The spin of six strongly repelling electrons on a seven-site cluster with 13 bonds

The seven sites have one orbital each, and the 13 bonds are 1–2–…–7, 1–3, 1–4, 1–6, 2–6, 3–5, 3–7 and 4–6. The Hamiltonian is H = −Σ tᵢⱼhᵢⱼ + U Σ nᵢ↑nᵢ↓, where hᵢⱼ = Σσ (c†ᵢσ cⱼσ + h.c.) hops along a bond. The hopping tᵢⱼ is 1.5 on 1–2 and 4–5, and 1 on the other bonds.

This finite Hubbard model holds six electrons, and E(S) is its lowest energy with total spin S. Which spin does the ground state have at large U, and from which U on can that be proved?

Each U that suffices for the proof is rounded up, as are bounds marked ≤. Ratios come from the printed numbers.

The one-electron levels are −4.197830, −1.081139, −0.406309, 0, 1.021612, 2.081139 and 2.582528. The fully polarized state fills the lowest six, for an energy of −2.5825 at any U. There is one hole, and the product of the matrix elements −t is negative around the loop through sites 1, 2 and 3, so Nagaoka's sign condition fails. Let T be the hopping, P project on states with no doubly occupied site, and Q = 1 − P. At U = ∞ only PTP is left.

S | multiplets in P | in Q | lowest of T | lowest of PTP
0 | 35 | 455 | −11.3706 | −3.3073
1 | 63 | 525 | −10.9642 | −3.5077
2 | 35 | 105 | −8.8615 | −3.3274
3 | 7 | 0 | −2.5825 | −2.5825

The triplet wins at U = ∞, and since that state feels no repulsion, its energy E* ≈ −3.5077 is an upper bound at every U. For another spin, let γ be the height of PTP above E*, and κ the depth of T below E*, so that Q(H − E*)Q ≥ U − κ. With B = QTP, the Schur complement shows that this spin lies above E* once U > κ + ‖B(PTP − E*)⁻¹B†‖, and more crudely once U > κ + ‖B‖²/γ. For S = 0 the crude value is about 7.8629 + 34.07/0.2004. Keeping all of QHQ gives the exact U at which the spin passes E*. Each value is rounded up and verified (0.1 s in all), and covers every larger U. S = 3 has no states in Q, and stays above E*.

S | κ | γ | ‖B‖² | U that suffices: crude | with the resolvent | with all of QHQ
0 | 7.8629 | 0.2004 | 34.07 | 178 | 173 | 164
2 | 5.3538 | 0.1803 | 20.05 | 117 | 114 | 108

So the ground state is a triplet for every U ≥ 164. The crude test asks for 1.09 times that, and the resolvent for 1.05 times. The limit is set by S = 0, although S = 2 comes closer at U = ∞. The triplet's own energy is lower at finite U, and an upper bound found at one U holds for all smaller U. Using it in place of E* extends the proof a step at a time.

from U | E(1) ≤ | first other spin to reach it | proved down to U
164 | −3.6874 | 0 | 85.7
85.7 | −3.8498 | 0 | 59.6
59.6 | −3.9971 | 0 | 46.6
46.6 | −4.1302 | 0 | 38.8
38.8 | −4.2514 | 0 | 33.6
33.6 | −4.3619 | 0 | 29.9
29.9 | −4.4627 | 0 | 27.1
27.1 | −4.5560 | 0 | 24.9

Together these prove S = 1 for all U ≥ 24.9, where we stop. Uncertified values of E(S) − E*, for the spins that depend on U, are:

U | S = 0 | S = 1 | S = 2
5 | −3.975 | −4.001 | −2.736
10 | −2.492 | −2.517 | −1.572
20 | −1.319 | −1.391 | −0.754
50 | −0.443 | −0.581 | −0.204
100 | −0.126 | −0.294 | −0.013
200 | 0.036 | −0.147 | 0.083
500 | 0.135 | −0.059 | 0.141

Other electron numbers N < 7 go the same way. Near ties at U = ∞ are left undecided.

N | E* | other S | κ | γ | ‖B‖² | U with the resolvent | with all of QHQ
2 | −6.9431 (S = 0) | 1 | −1.6641 | 1.6641 | 0.00 | 0 | 0
3 | −6.9973 (S = 1/2) | 3/2 | −1.3120 | 1.3120 | 0.00 | 0 | 0
4 | −6.6373 (S = 1) | 0 | 3.9206 | 0.1287 | 29.85 | 153 | 145
4 | the same | 2 | −0.9520 | 0.9520 | 0.00 | 0 | 0
5 | −5.325 (S = 1/2 or 3/2, within 0.01) | – | – | – | – | – | –